Can H₅⁴⁺ as a piece of the face-centred cubic lattice hold together at any size?

Nuclei 1–5, each of charge 1, are fixed at (0,1,0), (0,1,2), (1,1,1), (2,0,1) and (2,2,1), in units of a/√2. An electron in ℝ³, at distances r₁, …, r₅ from them, has H = −½Δ − 1/r₁ − … − 1/r₅ in atomic units. Does its ground energy E(a), plus the nuclear repulsion, ever fall below hydrogen's −0.5? If the charges are multiplied by t, below which t* does some size fall under the scaled atom's −0.5t²?

Bounds are rounded outwards (lower ones down, upper ones up), with coefficients of −1/a² rounded up and sizes after "up to" rounded down. The gap comes from the printed bounds.

The point group D₂d makes the sites within {1,2,4,5} equivalent. The repulsion is u/a with u = 4/1 + 2/1.41 + 4/1.73, which with exact distances is between 7.72 and 7.73. So H₅⁴⁺ can be bound only where B = a(−0.5 − E) exceeds u.

Large a. For any vector field F, ‖∇ψ + Fψ‖² ≥ 0 shows that E is above the least value of W = potential + ½div F − ½F². Take F radial, of size Z(1 − r²/(0.5a)²), within 0.5a of each nucleus Z, and zero elsewhere. There the other charges Z′, at distances xa, attract by at most Φ/a + Gr/a², with Φ = Σ Z′/x and G = Σ Z′/(x(x − 0.5)). So W ≥ −Z²/2 − Φ/a − Gr/a² + (Z²r²/2 − 2Zr)/(0.5a)². Minimizing over r leaves −Z²/2 − Φ/a − (2 + 0.25G/Z)²/(0.5a²). Outside, W is harmonic, and it jumps up on leaving a sphere, so it is no lower. With exact distances and Φ and G rounded up, E is above the least of these:
site 1: Φ = 1/1 + 1/1.41 + 2/1.73 ≈ 2.87 and G = 1/(1×0.5) + 1/(1.41×0.914) + 2/(1.73×1.23) ≈ 3.72, giving −0.5 − 2.87/a − 17.2/a²;
site 3: Φ = 4/1 ≈ 4 and G = 4/(1×0.5) ≈ 8, giving −0.5 − 4/a − 32/a².

Small a. E rises with a (Lieb–Simon) from the united atom's −12.5, so B ≤ u up to a = 7.72/12 ≥ 0.64. Birman–Schwinger floors carry that on. They keep 6 shells of Sturmians a site, and overstate the attraction by giving all later shells the next one's strength, 1/7:
E(0.64) ≥ −5.37 covers a ≤ 7.72/4.87, so up to 1.5.
E(1.5) ≥ −3.07 covers a ≤ 7.72/2.57, so up to 3.
E(3) ≥ −1.87 covers a ≤ 7.72/1.37, so up to 5.6.
E(5.6) ≥ −1.32 covers a ≤ 7.72/0.82, so up to 9.4.
From 9.4 on, the large-a formula gives B ≤ 7.5 ≤ 7.72. So no size of this H₅⁴⁺ is bound. With 1, 2, 3 and 4 shells the steps only get to 1.8, 3.4, 5.1 and 6.8. It takes 4 steps with 6 shells (0.1 s) and 4 steps with 8 shells (0.2 s).

Charges times t, at size a/t, have t² times the energy and t³ times the repulsion, so t* = sup B/u. (Below it the cluster beats one atom and bare nuclei, though it may still break up in other ways.) The floors below use 16 shells, or where starred Neumann bracketing with a sphere around each nucleus. Between rows E rises, and a²E lies above its chord, being a minimum of functions linear in a. That gives a ceiling on B throughout the stretch from the row before. The last column, from Gaussians, is uncertified.
a | E ≥ | B ≤ | B ≤, throughout | B ≈
0.5 | −6.172 | 2.84 | 3.09 | 2.84
1 | −4.044 | 3.55 | 3.55 | 3.54
1.5 | −3.055 | 3.84 | 3.84 | 3.83
2 | −2.482 | 3.97 | 3.97 | 3.96
2.5 | −2.109 | 4.03 | 4.03 | 4.02
3 | −1.847 | 4.05 | 4.05 | 4.04
4 | −1.510 | 4.04 | 4.08 | 4.03
5 | −1.307 | 4.04 | 4.07 | 4.01
6 | −1.174 | 4.05 | 4.07 | 4.01
8 | −1.012 | 4.10 | 4.15 | 4.00
10 | −0.9190 | 4.19 | 4.22 | 4.00
12 | −0.8612 | 4.34 | 4.34 | 4.00
15 | −0.8102 | 4.66 | 4.66 | 4.00
20 | −0.7733 | 5.47 | 5.47 | 4.00
25 | −0.7071* | 5.18 | 5.50 | 4.00
Beyond 25, the large-a formula gives B ≤ 5.28. At a = 3 a Sturmian trial function has E ≤ −1.843, so B reaches 4.02. The ceiling 5.5 comes from 20 ≤ a ≤ 25, where B is really about 4.00, so most of the slack there is in the floors. So 4.02/7.73 ≤ t* ≤ 5.5/7.72, or t* is in [0.520, 0.713], a gap of 37% of the lower end.